Sums of squares for the gap of a 6-state chain with a matrix-product ground state

On an infinite chain with the states |0⟩, |1⟩, |2⟩, |3⟩, |4⟩, |5⟩, Ω has amplitudes ⋯A(s₁)A(s₂)⋯, where
A(0) = [[0,2,0], [0,0,2], [0,0,0]]
A(1) = [[2,0,0], [0,1,0], [0,0,−1]]
A(2) = [[1,0,0], [0,2,0], [0,0,−1]]
A(3) = [[0,0,2], [0,0,0], [0,0,0]]
A(4) = [[0,0,0], [1,0,0], [0,1,0]]
A(5) = [[0,0,0], [0,0,0], [2,0,0]]
In H = Σhᵢ, each h projects 2 adjacent sites on the kernel of their density matrix in Ω. Bound the bulk gap Δ.

All bounds are rounded outwards (lower ones down, upper ones up). The percentage width comes from the printed bounds, as does the percentage after “at least”, which is rounded down.

The entries of A(s₁)A(s₂) give the 2-site states that occur in Ω:
(1,1): 2|04⟩ + 4|11⟩ + 2|12⟩ + 2|21⟩ + |22⟩ + 4|35⟩
(1,2): 2|01⟩ + 4|02⟩ + 4|10⟩ + 2|20⟩ + 2|34⟩
(1,3): 4|00⟩ + 4|13⟩ + 2|23⟩ − 2|31⟩ − 2|32⟩
(2,1): 4|05⟩ + |14⟩ + 2|24⟩ + 2|41⟩ + |42⟩
(2,2): 2|04⟩ + |11⟩ + 2|12⟩ + 2|21⟩ + 4|22⟩ + 2|40⟩
(2,3): −2|01⟩ − 2|02⟩ + 2|10⟩ + 4|20⟩ + 2|43⟩
(3,1): −2|15⟩ − 2|25⟩ + |44⟩ + 4|51⟩ + 2|52⟩
(3,2): −|14⟩ − |24⟩ + |41⟩ + 2|42⟩ + 4|50⟩
(3,3): |11⟩ + |12⟩ + |21⟩ + |22⟩ + 2|40⟩ + 4|53⟩
They span 9 of 36 dimensions. Products of length 2 span all 3×3 matrices and 3 sites have exactly 9 zero-energy states. So on any longer stretch those differ only by their end indices, and Ω is the infinite chain's only one. The range of h, split into the parts P that it does not mix, is the orthogonal complement, spanned by these vectors:
P₁: |03⟩; |30⟩; |33⟩; |45⟩; |54⟩; |55⟩
P₂: |00⟩ − |13⟩; |23⟩ + |31⟩; |23⟩ + |32⟩; |00⟩ + |31⟩ + |32⟩
P₃: |01⟩ − |02⟩ + |34⟩; |01⟩ − |10⟩ + |20⟩; |01⟩ − |34⟩ + |43⟩; |01⟩ − |02⟩ + |10⟩ − |34⟩ − |43⟩
P₄: |12⟩ − |21⟩; 2|11⟩ − 2|35⟩ − |40⟩; 2|04⟩ − |35⟩ − 2|40⟩ + |53⟩; |04⟩ − 2|22⟩ + 3|40⟩ − |53⟩; |04⟩ − 2|11⟩ + 2|12⟩ + 2|21⟩ − 2|22⟩
P₅: |05⟩ − |24⟩ − |41⟩; |14⟩ − |41⟩ + |42⟩; |14⟩ − 2|24⟩ + |41⟩ + |42⟩ − |50⟩; 2|14⟩ − |24⟩ + |41⟩ − 2|42⟩ + |50⟩
P₆: |15⟩ − |25⟩; |15⟩ + |52⟩; |25⟩ + |51⟩ − |52⟩; |15⟩ + 2|44⟩

The transfer map E(X) = ΣA(s)XA(s)ᵀ is [[5,4,4], [1,5,4], [4,1,2]] on X₁₁,X₂₂,X₃₃, [[4,4], [1,−3]] on X₁₂,X₂₃ (likewise transposed) and −3 on X₁₃ (likewise transposed). From (x + 3)²(x − 1)²(x − 10)(x² − x − 16)² = 0 its top eigenvalue is λ = 10, with left eigenvector L = diag(1, 1, 1) and right R = diag(12, 8, 7). The next in modulus is 4.53, so the correlation length is 1.26.

One site has density matrix [[60,0,0,0,0,0], [0,63,47,0,0,0], [0,47,51,0,0,0], [0,0,0,28,0,0], [0,0,0,0,20,0], [0,0,0,0,0,48]]/270. A single mode Σₓe^(ikx)(Oₓ − ⟨O⟩)Ω is orthogonal to Ω, so Δ is at most its energy f/S, where f and S are the Fourier sums over all x of ⟨O₀†HOₓ⟩ and of the connected Cₓ = ⟨O₀†Oₓ⟩. The 9 best distinct bounds from the |s⟩⟨t|, with k the best multiple of π/2 or π/3 for each O:
O | ⟨O⟩ | C₀, C₁, C₂ | f | k | S | Δ ≤
|0⟩⟨0| | 2/9 | 14/81, −16/2025, −8/10125 | 0.1776 + 0.02972 cos k | π | 278/1485 | 0.790
|0⟩⟨1| | 0 | 7/30, 1/75, 37/6750 | 0.219 + 0.00463 cos k | 0 | 0.281 | 0.796
|0⟩⟨2| | 0 | 17/90, 2/675, 11/675 | 0.1737 + 0.004560 cos k | 0 | 0.2401 | 0.743
|0⟩⟨3| | 0 | 14/135, 0, 14/3375 | 0.0747 + (28/3915) cos k | π | 238/2115 | 0.601
|2⟩⟨4| | 0 | 2/27, 2/675, 13/1350 | 0.0804 − 0.00191 cos k | 0 | 536/4995 | 0.732
|5⟩⟨1| | 0 | 7/30, −8/225, 4/375 | 0.274 + 0.0161 cos k | π | 211/630 | 0.771
|5⟩⟨2| | 0 | 17/90, −4/225, 2/375 | 0.2248 + 0.02592 cos k | π | 151/630 | 0.830
|5⟩⟨4| | 0 | 2/27, 0, 8/1125 | 0.0708 + 0.0125 cos k | π | 566/6345 | 0.654
|5⟩⟨5| | 8/45 | 296/2025, −64/2025, −32/10125 | 0.1377 − (64/1305) cos k | 2π/3 | 0.1803 | 0.900
Optimizing a plane wave of one tensor B that replaces the A's on 1, 2 sites (45, 270 parameters, 0.3 s) gives Δ ≤ 0.177, 0.162 at k = 0.

Lower bounds. Let εₘ be the least nonzero level of m consecutive terms with open ends. Terms more than 1 apart commute, so their products are ≥ 0, and ‖h‖ ≤ 1. Squaring the block and adding its translates, as Knabe did, then gives Δ ≥ (mεₘ − 1)/(m − 1), which no length below makes positive. More flexibly, a semidefinite program makes Σᵢⱼhᵢhⱼ/(m − |i − j|) − γΣhᵢ/m + Y⊗1 − 1⊗Y ≥ 0 on the block, where Y acts on the excited states of m − 1 terms, within each class of strings that they connect. Over all translates Y cancels and only distant products are missing, so H² ≥ γH and Δ ≥ γ.
m | largest matrix | εₘ ≥ | unknowns in Y | γ | seconds
2 | 38 | 0.1733 | 61 | fails (≈ −0.36) | 0.1
3 | 196 | 0.1847 | 2678 | 0.123 | 12

What mattered at m = 3. Each version of that inequality is limited by a worst block state (uncertified), whose products at distance 0, 1, … add up to about the best γ, in units of its energy. With Y = 0 it has 17, 52, 31% of its energy on successive terms, whereas Y forces equal shares.
version | % of its energy in the leading parts of h | products by distance | γ
Y = 0 | P₄: 25, P₅: 21, P₆: 20, P₃: 18, the rest: 16 | 1.000, −1.214, 0.044 | none
no products beyond distance 1 | P₄: 31, P₃: 25, P₆: 14, P₁: 12, the rest: 18 | 1.000, −1.260 | none
full | P₄: 28, P₆: 18, P₅: 17, P₃: 16, the rest: 21 | 1.000, −0.946, 0.069 | 0.123
The best trial state puts 13, 1, 13, 23, 23, 27% of its energy in P₁, P₂, P₃, P₄, P₅, P₆.

So 0.123 ≤ Δ ≤ 0.162, a width of 24% of the upper bound. The level ε₃ exceeds Δ by at least 14%. A ring of 5 sites has gap 0.168 (uncertified), but these bounds are for the infinite chain.